The saturation field of the Kondo–Heisenberg model on the anisotropic triangular lattice

Spin-½ electrons move on an infinite two-dimensional lattice. Each site i also has a localized spin ½, labelled i′. The bond vectors, in the lattice basis, are of two types:
  α (sides): (1,0), (0,1), with t = 1, J′ = 0.2
  β (one diagonal): (1,1), with t = 0.7, J′ = 0.1
Each site has six bonds.

  H = Σ_bonds [−t T_ij + J′ S_i′·S_j′] + Σ_sites J_K S_i·S_i′,

with T_ij = Σ_σ (c†_iσ c_jσ + h.c.), n_i = n_i↑ + n_i↓ and S_i the spin at i. Here J_K = 1.5. There is n = 1 electron per site. A field adds −ω times the total Sᶻ. What is the least ω = ω_c at which the state with all spins up is a ground state?

Bounds are rounded outwards (lower ones down, upper ones up), and Lanczos's values of Δ up. Percentages come from the printed bounds.

A lower bound on ω_c. The polarized state cannot hop, and is an eigenstate of H with energy 0.5 per site. If one flipped spin changes H by Δ, a dilute gas of them wins for ω < −Δ. Apply S⁻_i, summed over the cells R with phase exp(ik·R) at k = (π, π). Lanczos's recursion from this state has the diagonal elements −0.75, −4119/5300, ≈−0.69656, ≈−0.83361, ≈−0.63939 and squared couplings 16.5625, ≈19.342, ≈15.819, ≈16.608. Numbers marked ≈ are rounded from exact fractions, which the later steps use. Two vectors give Δ ≤ −4.8333, and further ones −6.7413, −7.5359 and −7.9437.
A larger basis has every configuration, up to translation, that H reaches in a few steps from a flip within one site. With 128 of them, the lowest Δ is about −1.500 at k = (0, 0), −5.391 at (0, π/2), −7.310 at (0, π), −7.433 at (2π/3, −2π/3), −8.596 at (2π/3, 2π/3), −8.631 at (5π/6, 5π/6), −8.201 at (π, π/2) and −8.466 at (π, π). At k = (5π/6, 5π/6), the best of 144 values scanned, the proved bounds are:
steps | configurations | ω_c is at least
1 | 8 | 5.7811
2 | 20 | 7.4094
3 | 38 | 8.0488
4 | 62 | 8.3568
6 | 128 | 8.6311
9 | 272 | 8.7791
12 | 470 | 8.8376
The flip can also fall apart. A hole at k = (5π/6, 5π/6) changes H by at most −3.1391, and a distant down electron at k = (0, 0) by at most −5.7750, so ω_c ≥ 8.9141, which is better.

An upper bound. Spread the terms of one cell of H − ωSᶻ − μ Σ n_i over equivalent places in a cluster operator h, or in several (I, II, …). The whole is then a positive sum of symmetric copies of these, so if all spins up is lowest in each, it is an exact ground state. The table has the least ω for which this was proved, with each type of term's total shared equally and with the shares optimized. In equal sharing, each of several clusters counts once for every symmetric copy that it has per cell. Sites are named by position, so 10 is the site at (1,0).
row | sites | bonds | equal weights | optimized | excess over 8.9141 | seconds
(a) | 00 01; 00 11 | 1α; 1β | 12.777 | 11.579 | 30% | 0.1
(b) | 00 01 11 | 2α 1β | 9.517 | 9.004 | 1.0% | 0.1
(c) | 00 01 10 11 | 4α 1β | 9.243 | 8.998 | 0.94% | 0.6

Row (a), with sites numbered from 1 as listed, has bonds α 12 in I and β 12 in II. At ω = 11.58 and μ = 0, take
  h on I = −2 T_12 + 0.974(S_1·S_1′ + S_2·S_2′)/2 + 0.4 S_1′·S_2′ − 8.506(Sᶻ_1 + Sᶻ_2)/2 − 7.668(Sᶻ_1′ + Sᶻ_2′)/2.
  h on II = −0.7 T_12 + 0.526(S_1·S_1′ + S_2·S_2′)/2 + 0.1 S_1′·S_2′ − 3.074(Sᶻ_1 + Sᶻ_2)/2 − 3.912(Sᶻ_1′ + Sᶻ_2′)/2.
All spins up has −7.7435 and −3.3365. With Sᶻ lower by ½, 1, 3/2, … the lowest levels exceed that by about 0.005, 0.0002, 3.31, 3.42, 7.37, 7.67, 11.93, 16.17 on I; 0.003, 0.0005, 1.39, 1.84, 3.32, 3.91, 5.45, 6.99 on II. So ω_c ≤ 11.58. The table's 11.579 has a separate certificate, not shown, with less rounded coefficients.

Row (b) has bonds α 12 23, β 13. At ω = 9.01 and μ = −1.273, take
  h = −2(T_12 + T_23)/2 − 0.7 T_13 + 1.023(S_1·S_1′ + S_3·S_3′)/2 + 0.477 S_2·S_2′ + 0.4(S_1′·S_2′ + S_2′·S_3′)/2 + 0.1 S_1′·S_3′ + 0.992(n_1 + n_3)/2 + 0.281 n_2 − 5.333(Sᶻ_1 + Sᶻ_3)/2 − 3.677 Sᶻ_2 − 6.055(Sᶻ_1′ + Sᶻ_3′)/2 − 2.955 Sᶻ_2′.
All spins up has −7.237. The levels exceed that by about 0.001, 0.002, 0.003, 2.28, 2.63, 4.95, 5.73, 8.24, 9.02, 11.68, 14.78, 18.02. So ω_c ≤ 9.01. The table's 9.004 has a separate certificate.

Row (c) is best, and equal weights reach only 9.243. Result: 8.9141 ≤ ω_c ≤ 8.998. So no larger complex can lie more than 0.0839 per flip below the best of the trial states. The upper bound comes from row (c), by a separate certificate that is not shown.